Frustrating spins 7/2 on an edge-capped square

All 5 sites have spin s = 7/2. H = Σ J Sᵢ·Sⱼ over 6 bonds:
J = 4 on 1–4, 2–3
J = 3 on 1–5, 2–5
J = x on 1–2, 3–4
As x rises from 0, bound the first point x* at which the ground state's total spin changes.

Bounds are rounded outwards (lower ones down, upper ones up), and the intercepts and slopes of the states' lines are rounded up. Percentages come from the printed bounds.

Write H = A + xB. For x ≤ 0, Lieb–Mattis applies to the sublattices {1,2} and {3,4,5}, of spins 2×7/2 = 7 and 3×7/2 = 21/2, so S = 7/2. Let E be the lowest energy with S = 7/2, and F that of the other 17 sectors. Certified diagonalization (0.1 s) gives, at x = 0:
S | multiplets | energy ≥ | slope ⟨B⟩ ≤
1/2 | 80 | −169.365 | −1.682
3/2 | 154 | −178.249 | 4.293
5/2 | 216 | −186.568 | 12.017
7/2 | 260 | −194.421 | 21.432
9/2 | 280 | −183.605 | 21.832
11/2 | 280 | −170.470 | 22.176
13/2 | 264 | −155.020 | 22.484
The 11 sectors left out have energy ≥ −137.253.

Split B into solvable pieces:
  S₁·S₂ ≥ −(7/2)×(7/2 + 1) = −15.75
  S₃·S₄ ≥ −(7/2)×(7/2 + 1) = −15.75
So B ≥ −15.75 − 15.75 = −31.5. By Weyl, F ≥ −186.568 − 31.5x while E's state at x = 0 gives E ≤ −194.42 + 21.432x, so x* ≥ 7.852/52.932 ≥ 0.148.

E and F are concave, so they lie above their chords and below their states' lines ⟨A⟩ + x⟨B⟩. The spin holds while one of E's lines is under F's chords, and has changed once one of F's lines is under E's chords. A coarse scan first finds the spin changed at x = 1.5, so start there.
x = 1.5: E ≥ −177.443 with line −163.661 − 9.186x, and F ≥ −182.881 (S = 3/2) with line −164.072 − 12.538x.
  −194.42 + 21.432x minus F's chord is −7.852 at 0 and 20.609 at 1.5, so x* ≥ 1.5×7.852/28.461 ≥ 0.41.
  −164.072 − 12.538x minus E's chord is 30.349 at 0 and −5.436 at 1.5, so x* ≤ 1.5×30.349/35.785 ≤ 1.28.
x = 1: E ≥ −177.01 with line −185.478 + 8.47x, and F ≥ −179.208 (S = 5/2) with line −179.055 − 0.151x.
  −194.42 + 21.432x minus F's chord is −7.852 at 0 and 6.22 at 1, so x* ≥ 1×7.852/14.072 ≥ 0.55.
  −179.055 − 0.151x minus E's chord is 15.366 at 0 and −2.196 at 1, so x* ≤ 1×15.366/17.562 ≤ 0.88.
x = 0.7: E ≥ −180.821 with line −192.023 + 16.005x, and F ≥ −180.046 (S = 5/2) with line −183.849 + 5.436x.
  [0, 0.7] is safe: at worst, at 0.7, −180.819 < −180.046.
  −192.023 + 16.005x minus F's chord is −0.7735 at 0.7 and 3.19 at 1, so x* ≥ 0.7 + 0.3×0.7735/3.9635 ≥ 0.758.
  −183.849 + 5.436x minus E's chord is 0.7772 at 0.7 and −1.403 at 1, so x* ≤ 0.7 + 0.3×0.7772/2.1802 ≤ 0.807.
x = 0.83: E ≥ −178.898 with line −190.039 + 13.424x, and F ≥ −179.478 (S = 5/2) with line −182.168 + 3.242x.
  −192.023 + 16.005x minus F's chord is −0.7735 at 0.7 and 0.73915 at 0.83, so x* ≥ 0.7 + 0.13×0.7735/1.51265 ≥ 0.766.
  −182.168 + 3.242x minus E's chord is 0.9224 at 0.7 and −0.57914 at 0.83, so x* ≤ 0.7 + 0.13×0.9224/1.50154 ≤ 0.780.
x = 0.77: E ≥ −179.7433 with line −191.085 + 14.7297x, and F ≥ −179.704 (S = 5/2) with line −183.0155 + 4.3009x.
  [0.7, 0.77] is safe: at worst, at 0.77, −179.743 < −179.704.
  −191.085 + 14.7297x minus F's chord is −0.039131 at 0.77 and 0.618651 at 0.83, so x* ≥ 0.77 + 0.06×0.039131/0.657782 ≥ 0.7735.
  −183.0155 + 4.3009x minus E's chord is 0.039493 at 0.77 and −0.547753 at 0.83, so x* ≤ 0.77 + 0.06×0.039493/0.587246 ≤ 0.7741.

So 0.7735 ≤ x* ≤ 0.7741. The width is 0.078% of the lower end, and Weyl's bound reached 19% of that end. To first order in x, S = 5/2 would cross at (−186.568 + 194.421)/(21.432 − 12.017) ≈ 0.834. Classical spins start to cant near 0.614. Further diagonalization finds a ground state with S = 5/2 at x = 0.776; S = 3/2 at x = 1.5 and 3; S = 5/2 at x = 4.5, 6 and 9; S = 7/2 at x = 15 and 30.